A one-dimensional cluster A₄B with contact forces

The real line holds four bosons A of mass 4 and one particle B of mass 3. H = Σpᵢ²/2mᵢ + Σgᵢⱼδ(xᵢ − xⱼ) over ten pairs (ħ = 1), where g(AA) = −1 and g(AB) = −1. Is A₄B stable, and where is the bottom E of its spectrum?

Decimal bounds, including those on the margin of stability, are rounded outwards (lower ones down, upper ones up). Percentages come from the printed bounds.

A pair of reduced mass μ has the cusp exp(−κ|x|), with κ = −μg: κ(AA) = 1 × 2 = 2 and κ(AB) = 1 × 12/7 = 12/7. So A₂ is bound at −½ × 2 × 1 = −1 and AB is bound at −½ × 12/7 × 1 = −6/7.

Hall–Post: the internal kinetic energy is the sum of the pairs' relative ones with weights (mᵢ + mⱼ)/19, and each weight divides that pair's energy. That gives E ≥ −6 × 1/(8/19) − 4 × (6/7)/(7/19) = −4617/196 ≥ −23.5562.

Barta: E is at least the least Hψ/ψ of any positive ψ. The product ψ of the ten cusps cancels every δ, and decays in each gap at the rate a = Σκ of the pairs spanning it. With vᵢ = −∂ᵢ ln ψ/mᵢ, the three orderings up to reflection have
ordering | a | v | Hψ/ψ = −Σ½mv² | probability
AAAAB | 54/7, 80/7, 78/7, 48/7 | −27/14, −13/14, 1/14, 15/14, 16/7 | −729/98 − 169/98 − 1/98 − 225/98 − 384/49 = −946/49 | 90/209
AAABA | 54/7, 80/7, 78/7, 54/7 | −27/14, −13/14, 1/14, 8/7, 27/14 | −729/98 − 169/98 − 1/98 − 96/49 − 729/98 = −130/7 | 80/209
AABAA | 54/7, 80/7, 80/7, 54/7 | −27/14, −13/14, 0, 13/14, 27/14 | −729/98 − 169/98 − 169/98 − 729/98 = −898/49 | 39/209
The least value, in AAAAB, proves E ≥ −946/49 ≥ −19.3062. The probabilities go as 1/Πa, halved for AABAA with no separate mirror image, and averaging gives E ≤ −358/19 ≤ −18.8421.

The v need not be a gradient. Squaring ∂ᵢ + mᵢvᵢ proves E ≥ −max Σ½mv² whenever the separation speeds of two neighbours, before and after their exchange, add up to at least −2g: 2 for AA and 2 for AB. The optimum rounds to this, with v reversed and negated in mirror images.
ordering | v | Σ½mv²
AAAAB | −1.92, −0.92, 0.08, 1.08, 2.23 | 18.87055
AAABA | −1.93, −0.93, 0.07, 1.12, 1.97 | 18.8328
AABAA | −1.95, −0.95, 0, 0.95, 1.95 | 18.82
In AAAAB, for instance, AA has 2 × 1 = 2 and AB has 1.15 + 0.85 = 2 with AAABA. Hence E ≥ −18.87055.

For an upper bound, let the rate in a gap depend freely on the two groups that it separates: a = 7.8 for A–A₃B, 6.7 for B–A₄, 11.5 for A₂–A₂B and 11.1 for AB–A₃.
ordering | probability, rounded to sum to 1 | v | Σ½mv² | contacts Σga
AAAAB | 0.4399 | −1.95, −0.925, 0.1, 1.1, 67/30 | 19.24 | −7.8 − 11.5 − 11.1 − 6.7 = −37.1
AAABA | 0.3778 | −1.95, −0.925, 0.1, 1.1, 1.95 | 18.76 | −7.8 − 11.5 − 11.1 − 7.8 = −38.2
AABAA | 0.1823 | −1.95, −0.925, 0, 0.925, 1.95 | 18.63 | −7.8 − 11.5 − 11.5 − 7.8 = −38.6
The unrounded entries give E ≤ −18.8435, and sums of 3, 8 and 24 such functions, with identical particles told apart and then symmetrized, give −18.8447, −18.8450 and −18.8454 (4.2 s).

Against E ≤ −18.8454, relative gaps are 25% for Hall–Post, 2.4% for Barta and 0.0090% for the unrounded v, whose bound is −18.8471 (40 ms). Uncertified, the optimum's multipliers (and the trial state) give probability 0.443 (0.439) to AAAAB, 0.376 (0.378) to AAABA and 0.181 (0.183) to AABAA, while ⟨δ⟩ is 3.89 (3.89) for AA and 3.59 (3.58) for AB.

The same bound on the fragments gives thresholds of −10 for B + A₄, at least −9.2809 for A + A₃B, −34/7 for AB + A₃ and at least −4.6176 for A₂ + A₂B. So A₄B is stable, by at least 8.8454 and at most 8.8471, against B + A₄.